The third gap of the optical superlattice 2.5 cos 2x + 3 cos 4x − 3 cos 6x − 6 cos 8x

An atom on the infinite line has H = −d²/dx² + V with V = 2.5 cos 2x + 3 cos 4x − 3 cos 6x − 6 cos 8x, of period π, in recoil units. Bound the gap between bands 3 and 4.

Bounds are rounded outwards (lower ones down, upper ones up). Percentages, and bounds on the gap for this V, come from the printed numbers.

V is even, so by Floquet theory gap n lies between the levels aₙ and bₙ that grow out of cos nx and sin nx. Here they are a₃ and b₃, of antiperiod π. Subdividing the period proves V ≥ v = −9.61, against −14.5 from the amplitudes alone.

a₃ is the second level among cos x, cos 3x, cos 5x, …, where
V cos x = 1.25 cos x + 2.75 cos 3x − 4.5 cos 7x − 3 cos 9x
V cos 3x = 2.75 cos x − 1.5 cos 3x − 1.75 cos 5x + 1.5 cos 7x − 1.5 cos 9x − 3 cos 11x
V cos 5x = −1.75 cos 3x + 1.25 cos 7x + 1.5 cos 9x − 1.5 cos 11x − 3 cos 13x
V cos 7x = −4.5 cos x + 1.5 cos 3x + 1.25 cos 5x + 1.25 cos 9x + 1.5 cos 11x − 1.5 cos 13x − 3 cos 15x
V cos 9x = −3 cos x − 1.5 cos 3x + 1.5 cos 5x + 1.25 cos 7x + 1.25 cos 11x + 1.5 cos 13x − 1.5 cos 15x − 3 cos 17x
Twice the mean of f(H − E)g, for f and g up to cos 9x, is the matrix

  [2.25 − E, 2.75, 0, −4.5, −3]
  [2.75, 7.5 − E, −1.75, 1.5, −1.5]
  [0, −1.75, 25 − E, 1.25, 1.5]
  [−4.5, 1.5, 1.25, 49 − E, 1.25]
  [−3, −1.5, 1.5, 1.25, 81 − E]

At E = 8.44 its pivots in Gaussian elimination (exact in sign) are −6.19, 0.282, 5.69, 42.3 and −1.11. As two are negative, min–max gives a₃ < 8.44. On the omitted waves H − E ≥ q² + v − E, where q ≥ 11 is the wave number. So the Schur complement is at least the matrix minus Σ uuᵀ/(q² + v − E), with u each wave's column of couplings. For the lower bound take E = 8.36:

omitted | u | denominator
cos 11x | (0, −3, −1.5, 1.5, 1.25) | 121 − 9.61 − 8.36 = 103.03
cos 13x | (0, 0, −3, −1.5, 1.5) | 169 − 9.61 − 8.36 = 151.03
cos 15x | (0, 0, 0, −3, −1.5) | 225 − 9.61 − 8.36 = 207.03
cos 17x | (0, 0, 0, 0, −3) | 289 − 9.61 − 8.36 = 271.03

The entries that change are
(2, 2): −0.86 − 9/103.03 ≈ −0.9473532
(2, 3): −1.75 − 4.5/103.03 ≈ −1.7936766
(2, 4): 1.5 + 4.5/103.03 ≈ 1.5436766
(2, 5): −1.5 + 3.75/103.03 ≈ −1.4636028
(3, 3): 16.64 − 2.25/103.03 − 9/151.03 ≈ 16.5585709
(3, 4): 1.25 + 2.25/103.03 − 4.5/151.03 ≈ 1.2420429
(3, 5): 1.5 + 1.875/103.03 + 4.5/151.03 ≈ 1.5479940
(4, 4): 40.64 − 2.25/103.03 − 2.25/151.03 − 9/207.03 ≈ 40.5597920
(4, 5): 1.25 − 1.875/103.03 + 2.25/151.03 − 4.5/207.03 ≈ 1.2249631
(5, 5): 72.64 − 1.5625/103.03 − 2.25/151.03 − 2.25/207.03 − 9/271.03 ≈ 72.5658622

The pivots become −6.11, 0.290, 5.48, 42.5 and 0.0952. As only one is negative, a₃ ≥ 8.36.

b₃ is the second level among sin x, sin 3x, sin 5x, …, where
V sin x = −1.25 sin x − 0.25 sin 3x + 3 sin 5x + 1.5 sin 7x − 3 sin 9x
V sin 3x = −0.25 sin x + 1.5 sin 3x + 4.25 sin 5x + 1.5 sin 7x − 1.5 sin 9x − 3 sin 11x
V sin 5x = 3 sin x + 4.25 sin 3x + 1.25 sin 7x + 1.5 sin 9x − 1.5 sin 11x − 3 sin 13x
V sin 7x = 1.5 sin x + 1.5 sin 3x + 1.25 sin 5x + 1.25 sin 9x + 1.5 sin 11x − 1.5 sin 13x − 3 sin 15x
V sin 9x = −3 sin x − 1.5 sin 3x + 1.5 sin 5x + 1.25 sin 7x + 1.25 sin 11x + 1.5 sin 13x − 1.5 sin 15x − 3 sin 17x
Up to sin 9x the matrix is

  [−0.25 − E, −0.25, 3, 1.5, −3]
  [−0.25, 10.5 − E, 4.25, 1.5, −1.5]
  [3, 4.25, 25 − E, 1.25, 1.5]
  [1.5, 1.5, 1.25, 49 − E, 1.25]
  [−3, −1.5, 1.5, 1.25, 81 − E]

At E = 9.4 its pivots are −9.65, 1.11, 0.800, 19.9 and −20.9. As two are negative, b₃ < 9.4. For the lower bound take E = 9.32:

omitted | u | denominator
sin 11x | (0, −3, −1.5, 1.5, 1.25) | 121 − 9.61 − 9.32 = 102.07
sin 13x | (0, 0, −3, −1.5, 1.5) | 169 − 9.61 − 9.32 = 150.07
sin 15x | (0, 0, 0, −3, −1.5) | 225 − 9.61 − 9.32 = 206.07
sin 17x | (0, 0, 0, 0, −3) | 289 − 9.61 − 9.32 = 270.07

The entries that change are
(2, 2): 1.18 − 9/102.07 ≈ 1.0918
(2, 3): 4.25 − 4.5/102.07 ≈ 4.2059
(2, 4): 1.5 + 4.5/102.07 ≈ 1.5441
(2, 5): −1.5 + 3.75/102.07 ≈ −1.4633
(3, 3): 15.68 − 2.25/102.07 − 9/150.07 ≈ 15.5980
(3, 4): 1.25 + 2.25/102.07 − 4.5/150.07 ≈ 1.2421
(3, 5): 1.5 + 1.875/102.07 + 4.5/150.07 ≈ 1.5484
(4, 4): 39.68 − 2.25/102.07 − 2.25/150.07 − 9/206.07 ≈ 39.5993
(4, 5): 1.25 − 1.875/102.07 + 2.25/150.07 − 4.5/206.07 ≈ 1.2248
(5, 5): 71.68 − 1.5625/102.07 − 2.25/150.07 − 2.25/206.07 − 9/270.07 ≈ 71.6055

The pivots become −9.57, 1.10, 1.03, 22.6 and 10.4. As only one is negative, b₃ ≥ 9.32.

So 0.88 ≤ b₃ − a₃ ≤ 1.04. With other numbers of waves in each sector:

waves | a₃ | b₃ | uncertainty/gap | time
2 | [8.13, 8.68] | [8.2, 10.6] | 306% | 3 ms
3 | [8.34, 8.53] | [9.31, 9.45] | 34% | 2 ms
4 | [8.34, 8.52] | [9.31, 9.43] | 31% | 2 ms
5 | [8.360, 8.439] | [9.325, 9.393] | 15% | 2 ms
6 | [8.36683, 8.36722] | [9.3303, 9.3349] | 0.52% | 2 ms
7 | [8.366852, 8.366939] | [9.330571, 9.330652] | 0.017% | 2 ms
8 | [8.366852, 8.366936] | [9.330572, 9.330625] | 0.014% | 2 ms
9 | [8.366854, 8.366873] | [9.330573, 9.330586] | 0.0033% | 2 ms
10 | [8.36685532, 8.36685536] | [9.33057418, 9.33057485] | 7.4×10⁻⁵% | 3 ms

The gap therefore lies in [0.96371882, 0.96371953].

Perturbatively, a₃ − b₃ is about twice the amplitude for scattering from wave number −3 to 3. Keeping only forward steps:
−3 → −1 → 1 → 3: 1.25×1.25×1.25/(8×8) ≈ 0.0305
−3 → −1 → 3: 1.25×1.5/8 ≈ 0.234
−3 → 1 → 3: 1.5×1.25/8 ≈ 0.234
−3 → 3: −1.5
Twice their sum is about −2.00, which is 2.08 times the true value.

Changing one amplitude:

amplitude of cos 8x | a₃ − b₃
6 | [−2.48, −2.47]
0 | [−1.77, −1.76]
−3 | [−1.36, −1.35]
−6 | [−0.964, −0.963]
−12 | [−0.348, −0.347]
−18 | [0.0267, 0.0268]

The change of sign proves that gap 3 closes for some amplitude between −18 and −12.